A perturbation series with a proved remainder for a particle on the 3-sphere

(a) A particle on the unit 3-sphere has H = −∇² + V with V = gP and P = −cos θ − 3 cos²θ (ħ²/2m = 1), where θ is the angle from a pole. E₀ is its lowest energy. Enclose E₀ for every g ≥ 0.
(b) As in (a), with P = −2 cos θ − 3 cos²θ.
(c) As in (a), with P = −2 cos θ − cos²θ.

Bounds are rounded outwards (lower ones down, upper ones up). Percentage gaps come from the rounded numbers as printed.

(a) The ground state has no node, so work among functions of θ alone. Here ∇²ψ = ψ″ + 2ψ′ cot θ, with weight sin²θ. Put c = cos θ ∈ [−1, 1].

For W = w(c) sin θ, E₀ lies between the extremes of the local energy of exp(−∫W), U = V + div W − W², where div W = 3cw − (1 − c²)dw/dc. Expand W = gW₁ + g²W₂, and make U constant order by order. At order k, div Wₖ must be a source's mean minus that source, where ⟨cⁿ⁺²⟩/⟨cⁿ⟩ = (n + 1)/(n + 4) and odd moments vanish.

Order 1. The source is P = −3c² − c, with mean −3/4. So div W₁ = 3c² + c − 3/4 and W₁ = (3c/4 + 1/3) sin θ.

Order 2. The source is −W₁² = 9c⁴/16 + c³/2 − 65c²/144 − c/2 − 1/9, with mean 9/128 − 65/576 − 1/9 = −59/384. So div W₂ = −9c⁴/16 − c³/2 + 65c²/144 + c/2 − 49/1152 and W₂ = (−3c³/32 − c²/10 + 49c/1152 + 1/10) sin θ.

What remains is U = −3g/4 − 59g²/384 + g³A − g⁴W₂², with A = −2W₁W₂ = −9c⁶/64 − 17c⁵/80 + 529c⁴/3840 + 3377c³/8640 + 89c²/1280 − 1541c/8640 − 1/15. Now
  10A + 17/16 = (c − 1/3)²[(c + 1)[(1 − c)[(45/32)(c + 49/45)² + 1421/5760] + 1465/1728] + 6187/10368] + (109c/5184 + 1057/46656) ≥ 0
  1/6 − 10A = (c + 3/4)²[(45/32)(c² + c/180 − 7/8)² + (1 − c)(749/2160 − 3097c/11520) + 29807/1105920] + (1/32)(c − 1/2)² + (3809/393216 − 2999c/442368) ≥ 0
and as |cⁿ sin θ| ≤ √(nⁿ/(n + 1)ⁿ⁺¹), |W₂| ≤ (1/5760)(405√3/4 + 128√3 + 245/2 + 576) ≤ √(1/27). So
  −3g/4 − 59g²/384 − 17g³/160 − g⁴/27 ≤ E₀ ≤ −3g/4 − 59g²/384 + g³/60

At three couplings, the last bounds on E₀ and their gap as a share of the second-order term are
g | lower | upper | numerical (uncertified) | size of that term | gap
1/16 | −0.047502 | −0.047471 | −0.047486 | 0.000600 | 5.2%
1/4 | −0.19891 | −0.19684 | −0.19781 | 0.00960 | 22%
1 | −1.047 | −0.886 | −0.955 | 0.154 | 105%

(b) Order 1. The source is P = −3c² − 2c, with mean −3/4. So div W₁ = 3c² + 2c − 3/4 and W₁ = (3c/4 + 2/3) sin θ.

Order 2. The source is −W₁² = 9c⁴/16 + c³ − 17c²/144 − c − 4/9, with mean 9/128 − 17/576 − 4/9 = −155/384. So div W₂ = −9c⁴/16 − c³ + 17c²/144 + c + 47/1152 and W₂ = (−3c³/32 − c²/5 − 47c/1152 + 1/5) sin θ.

What remains is U = −3g/4 − 155g²/384 + g³A − g⁴W₂², with A = −2W₁W₂ = −9c⁶/64 − 17c⁵/40 − 719c⁴/3840 + 2897c³/4320 + 761c²/1280 − 1061c/4320 − 4/15. Now
  10A + 3 = (c − 1/6)²[(c + 1)[(1 − c)[(c + 1)(45c/32 + 53/16) + 3/2] + 3397/3456] + 695/324] + (1345c/41472 + 42089/373248) ≥ 0
  3/8 − 10A = (c − 9/10)²[(c + 19/20)²[(45/32)(c + 263/180)² + 9913/11520] + (3863c/86400 + 165751/3072000)] + (836561/4800000 − 1355429c/8640000) ≥ 0
and as |cⁿ sin θ| ≤ √(nⁿ/(n + 1)ⁿ⁺¹), |W₂| ≤ (1/5760)(405√3/4 + 256√3 + 235/2 + 1152) ≤ √(1/9). So
  −3g/4 − 155g²/384 − 3g³/10 − g⁴/9 ≤ E₀ ≤ −3g/4 − 155g²/384 + 3g³/80

At three couplings, the last bounds on E₀ and their gap as a share of the second-order term are
g | lower | upper | numerical (uncertified) | size of that term | gap
1/16 | −0.048527 | −0.048442 | −0.048489 | 0.00158 | 5.4%
1/4 | −0.2179 | −0.2121 | −0.2152 | 0.0252 | 23%
1 | −1.57 | −1.11 | −1.29 | 0.404 | 114%

(c) Order 1. The source is P = −c² − 2c, with mean −1/4. So div W₁ = c² + 2c − 1/4 and W₁ = (c/4 + 2/3) sin θ.

Order 2. The source is −W₁² = c⁴/16 + c³/3 + 55c²/144 − c/3 − 4/9, with mean 1/128 + 55/576 − 4/9 = −131/384. So div W₂ = −c⁴/16 − c³/3 − 55c²/144 + c/3 + 119/1152 and W₂ = (−c³/96 − c²/15 − 119c/1152 + 1/15) sin θ.

What remains is U = −g/4 − 131g²/384 + g³A − g⁴W₂², with A = −2W₁W₂ = −c⁶/192 − 17c⁵/360 − 1559c⁴/11520 − 247c³/4320 + 881c²/3840 + 451c/4320 − 4/45. Now
  10A + 17/16 = (c + 1/4)²[(1 − c)[(c + 1)[(5/96)(c + 257/60)² + 7723/34560] + 5897/13824] + 138083/221184] + (1/8)(c − 1/3)² + (4927c/442368 + 72029/3538944) ≥ 0
  1/2 − 10A = (c − 4/5)²[(c + 1)[(c + 1)[(5/96)(c + 13/3)² + 4769/17280] + 34171/43200] + 29939/243000] + (7561/60750)(c + 1/10)² ≥ 0
and as |cⁿ sin θ| ≤ √(nⁿ/(n + 1)ⁿ⁺¹), |W₂| ≤ (1/5760)(45√3/4 + 256√3/3 + 595/2 + 384) ≤ √(1/46). So
  −g/4 − 131g²/384 − 17g³/160 − g⁴/46 ≤ E₀ ≤ −g/4 − 131g²/384 + g³/20

At three couplings, the last bounds on E₀ and their gap as a share of the second-order term are
g | lower | upper | numerical (uncertified) | size of that term | gap
1/8 | −0.03680 | −0.03648 | −0.03667 | 0.00533 | 6.0%
1/2 | −0.2250 | −0.2040 | −0.2150 | 0.0853 | 25%
2 | −3.07 | −1.46 | −1.87 | 1.36 | 118%